Closed-form bounds for [14]annulene in the Hubbard model

The molecule is C₁₄H₁₄, with the SMILES C1=CC=CC=CC=CC=CC=CC=C1. Its 14 carbons, numbered in that order, have one π orbital each, and the 14 bonds are 1–2–…–14 and 1–14. The Hamiltonian is H = −t Σ hᵢⱼ + U Σ nᵢ↑nᵢ↓, where hᵢⱼ = Σσ (c†ᵢσ cⱼσ + h.c.) hops along a bond. Here t = 1 and U = 8, so energies are in units of t.

We bracket E₀, the lowest energy of this finite lattice model with 14 π electrons, from the bond graph and its spectrum. Working figures are rounded, while bounds come from interval arithmetic.

Bounds are rounded outwards (lower ones down, upper ones up), and working figures to the nearest. Gaps and percentages come from the printed bounds, and a percentage after “at least” is rounded down.

The graph is bipartite, with the seven atoms 1, 3, 5, 7, 9, 11 and 13 on one sublattice and seven on the other, so by Lieb's theorem the ground state has spin 0. Its adjacency matrix A has no zero eigenvalues, and the eigenvalues are ±x, where y = x² solves y⁷ − 14y⁶ + 77y⁵ − 210y⁴ + 294y³ − 196y² + 49y − 4 = 0. So x = 2, 1.8019 (twice), 1.2470 (twice) and 0.4450 (twice). Dropping the repulsion gives E₀ ≥ −2Σx ≥ −17.976.

Langer and Mattis's bound splits H − 28 by spin, into two copies of Tσ + 2Σsᵢ(nᵢσ − ½), where Tσ is one spin's hopping and sᵢ = 2nᵢ,−σ − 1 = ±1 is conserved. With s the diagonal matrix of those signs, each is at least −½tr√(A² + 4 − 2(As + sA)). Changing sign on one sublattice reverses only the last term, so by concavity it can be dropped:
E₀ ≥ 28 − tr√(A² + 4) ≈ 28 − 2(2.8284 + 2×2.6920 + 2×2.3569 + 2×2.0489) = −6.0480, and the certified bound is E₀ ≥ −6.049.

Counting closed walks avoids the eigenvalues. From tr A² = 28, Jensen's inequality gives E₀ ≥ 28 − 14√(2 + 4) ≥ −6.293. The graph has 14 bonds, 14 two-bond paths and 14 three-bond paths, so tr A⁴ = 2×14 + 4×14 = 84 and tr A⁶ = 2×14 + 12×14 + 6×14 = 280. The Gauss rule with these moments of y = x² has nodes at the roots of y² − 4y + 2, 0.586 and 3.414, with weights 7.000 and 7.000. It can only overestimate √(y + 4), whose fourth derivative is negative, so E₀ ≥ −6.051, which recovers 99% of the 0.244 that Jensen lost.

For upper bounds, let the two spins fill the negative levels of −A with opposite staggered potentials ±Δ. At Δ = 3.8, with ω = √(x² + Δ²), each eigenvalue ±x contributes −x²/ω to the hopping energy and Δ/ω to the total staggered moment.

x | eigenvalues | ω | x²/ω | Δ/ω
2.0000 | 2 | 4.2942 | 0.9315 | 0.8849
1.8019 | 4 | 4.2056 | 0.7720 | 0.9036
1.2470 | 4 | 3.9994 | 0.3888 | 0.9501
0.4450 | 4 | 3.8260 | 0.0518 | 0.9932

The hopping energy is −6.7134, and the moment per atom is m = 0.93981. Each atom's double occupancy is (1 − mᵢ²)/4, and uneven moments only lower the total, so this spin-density wave's repulsion is at most 28(1 − m²) ≈ 3.2692, and E₀ ≤ −3.444.

A product of singlets puts the two-electron ground state on 1–14, 2–3, 4–5, 6–7, 8–9, 10–11 and 12–13 (4 − √20 = −0.4721 each). The other seven bonds average to zero, so E₀ ≤ −3.304.

With the spin-density wave, −6.049 ≤ E₀ ≤ −3.444, a gap of 76% of that state's binding energy from separate atoms. A matrix-product state of bond dimension 200 reaches −4.613, so at least 44% of that gap is on the upper side. Redoing the closed-form constructions at other U, with Δ retuned (to 0, the free determinant, for U ≤ 1), gives:

U | E₀ ≥ | ≤ spin-density wave | ≤ product of singlets | gap to the best of these
0.5 | −16.345 | −16.225 | −12.358 | 0.74%
1 | −14.937 | −14.475 | −10.930 | 3.2%
2 | −12.655 | −10.999 | −8.652 | 15%
4 | −9.488 | −6.566 | −5.798 | 45%
16 | −3.352 | −1.743 | −1.723 | 92%